Forces and potentials from energy bounds for ¹Σ⁺ and ³Σ⁺ in LiHe₂H⁶⁺ (line, R = 0.8 bohr)

Two electrons move in the continuum around fixed nuclei: Li, He(1), H and He(2) lie on a line in that order, with spacing R, where R = 0.8. In atomic units Ĥ = h₁ + h₂ + 1/r₁₂, with h = −∇²/2 − 3/r_Li − 2/r_He(1) − 1/r_H − 2/r_He(2). Energies omit the nuclear repulsion, 2·2/0.8 + 6/0.8 + 3/1.6 + 4/1.6 + 6/2.4 = 19.375. The point group is C∞v, of whose rotations about the z axis only multiples of 45° are used to sort the states. In each of the sectors ¹Σ⁺ (totally symmetric) and ³Σ⁺, the levels are E₀ ≤ E₁ ≤ …, with each multiplet counted once. What does an enclosure of E₀ prove about the exact state?

Bounds are rounded outwards (lower ones and ρ down, upper ones up), and the factor 2λ + 2c − s is rounded up. Relative widths come from the printed numbers.

Certified lower bounds on the levels of h include −8.929 (1σ), −6.711 (2σ), −5.430 (3σ) and −3.598 (4σ). Their sums bound the levels of Ĥ, as the repulsion is positive. Bazley's projection, 1/r₁₂ ≥ (Q r₁₂ Q)⁻¹ with Q spanned by the pairs of 35 orbitals, restores part of it:

sector | some low configurations without repulsion | Bazley's E₀ ≥ | Bazley's E₁ ≥
¹Σ⁺ | (1σ)² −17.858, 1σ 2σ −15.640, 1σ 3σ −14.359 | −16.383 | −14.598
³Σ⁺ | 1σ 2σ −15.640, 1σ 3σ −14.359, 1σ 4σ −12.527 | −14.870 | −13.658

A normalized ψ of K correlated Gaussians has λ = ⟨Ĥ⟩ and r = (Ĥ − λ)ψ. Even with half its kinetic energy, h is certified to stay above −14.8. So with T the electrons' kinetic energy and any s > 0, Ĥ + c ≥ (T + s)/2 for c = 29.6 + s/2. Given ρ ≤ E₁ and μ ≥ ⟨r|(Ĥ + c)⁻¹|r⟩, the weighted Temple inequality bounds λ − E₀ by ε = μ(ρ + c)/(ρ − λ). Where Bazley's bound on E₀ is closer, ε is the distance to that. The part χ of ψ orthogonal to the exact state lies above ρ and has ⟨χ|Ĥ − E₀|χ⟩ ≤ ε, so ‖χ‖² ≤ b = ε/(ρ − λ) and ⟨χ|T|χ⟩ ≤ τ = 2ε + (2λ + 2c − s)b. By hydrogen's inequality ⟨χ|1/r|χ⟩ ≤ ‖χ‖‖∇χ‖, its 1/r₁₂ is at most √(bτ), and its Σ1/r over both electrons twice that. For an operator A ≥ 0, √⟨A⟩ obeys the triangle inequality, so the exact mean lies between the two values (√⟨ψ|A|ψ⟩ ± √⟨χ|A|χ⟩)², once the larger is divided by 1 − b. Each step is rounded outwards, with μ covering the rounding of λ, and each ± has one more unit in its last digit for the rounding of the root before it.

¹Σ⁺ has ρ = −14.598, s = 5 and c = 32.1. Some smaller bases give:

K | λ | μ | ε | b | τ | √(T in ψ) ± √τ | exact T
32 | −16.269 | 0.0108 | 0.114 | 0.0683 | 2.05 | 2.70 ± 1.45 | [1, 19]
64 | −16.2732 | 0.00146 | 0.0153 | 0.00914 | 0.275 | 2.701 ± 0.526 | [4.7, 10.6]
128 | −16.27379 | 0.000136 | 0.00143 | 0.000854 | 0.0257 | 2.701 ± 0.162 | [6.4, 8.3]

At K = 256 (53 s), λ = −16.273843 and μ = 1.22×10⁻⁵. Rounding up, ε = 0.000128, b = 0.000128/1.675843 = 7.64×10⁻⁵, τ = 2·0.000128 + 26.66·7.64×10⁻⁵ = 0.00230 and √(bτ) = 0.000420.

A | mean in ψ | its root ± √(bound in χ) | exact mean | relative width
T | 7.29654 | 2.7012 ± 0.0481 | [7.03, 7.56] | 7.3%
1/r₁₂ | 1.43867 | 1.1994 ± 0.0206 | [1.389, 1.489] | 7.0%
Σ1/r_Li | 4.59718 | 2.1441 ± 0.0291 | [4.47, 4.73] | 5.7%
Σ1/r_He(1) | 3.66371 | 1.9141 ± 0.0291 | [3.55, 3.78] | 6.3%
Σ1/r_H | 1.79388 | 1.3394 ± 0.0291 | [1.71, 1.88] | 9.5%
Σ1/r_He(2) | 1.04810 | 1.0238 ± 0.0291 | [0.98, 1.11] | 12%

³Σ⁺ has ρ = −13.658, s = 5 and c = 32.1. Some smaller bases give:

K | λ | μ | ε | b | τ | √(T in ψ) ± √τ | exact T
32 | −14.843 | 0.0176 | 0.027 | 0.0228 | 0.728 | 2.719 ± 0.855 | [3.4, 13.1]
64 | −14.8501 | 0.00285 | 0.0199 | 0.0167 | 0.533 | 2.721 ± 0.732 | [3.9, 12.2]
128 | −14.85113 | 0.000269 | 0.00416 | 0.00349 | 0.112 | 2.721 ± 0.336 | [5.6, 9.4]

At K = 256 (53 s), λ = −14.851218 and μ = 2.52×10⁻⁵. Rounding up, ε = 0.000390, b = 0.000390/1.193218 = 0.000327, τ = 2·0.000390 + 29.50·0.000327 = 0.0105 and √(bτ) = 0.00186.

A | mean in ψ | its root ± √(bound in χ) | exact mean | relative width
T | 7.4049 | 2.721 ± 0.104 | [6.8, 8.0] | 16%
1/r₁₂ | 0.73280 | 0.8560 ± 0.0433 | [0.66, 0.81] | 20%
Σ1/r_Li | 3.69029 | 1.9210 ± 0.0611 | [3.45, 3.94] | 13%
Σ1/r_He(1) | 3.00456 | 1.7334 ± 0.0611 | [2.79, 3.23] | 15%
Σ1/r_H | 2.42062 | 1.5558 ± 0.0611 | [2.23, 2.62] | 16%
Σ1/r_He(2) | 1.74415 | 1.3207 ± 0.0611 | [1.58, 1.91] | 19%

The total energy E is E₀ ∈ [λ − ε, λ] plus the centres' own 19.375. The virial theorem gives the force on a uniform stretch, −R dE/dR = E + ⟨T⟩:

state | E | E + ⟨T⟩ | dE/dR | the frame tends to
¹Σ⁺ | [3.1010, 3.1012] | [10.1310, 10.6612] | [−13.33, −12.66] | expand
³Σ⁺ | [4.5233, 4.5238] | [11.3233, 12.5238] | [−15.7, −14.1] | expand

The exact means are ordered (with overlapping ones in braces) as follows.
T: {³Σ⁺, ¹Σ⁺}
1/r₁₂: ³Σ⁺ < ¹Σ⁺
Σ1/r_Li: ³Σ⁺ < ¹Σ⁺
Σ1/r_He(1): ³Σ⁺ < ¹Σ⁺
Σ1/r_H: ¹Σ⁺ < ³Σ⁺
Σ1/r_He(2): ¹Σ⁺ < ³Σ⁺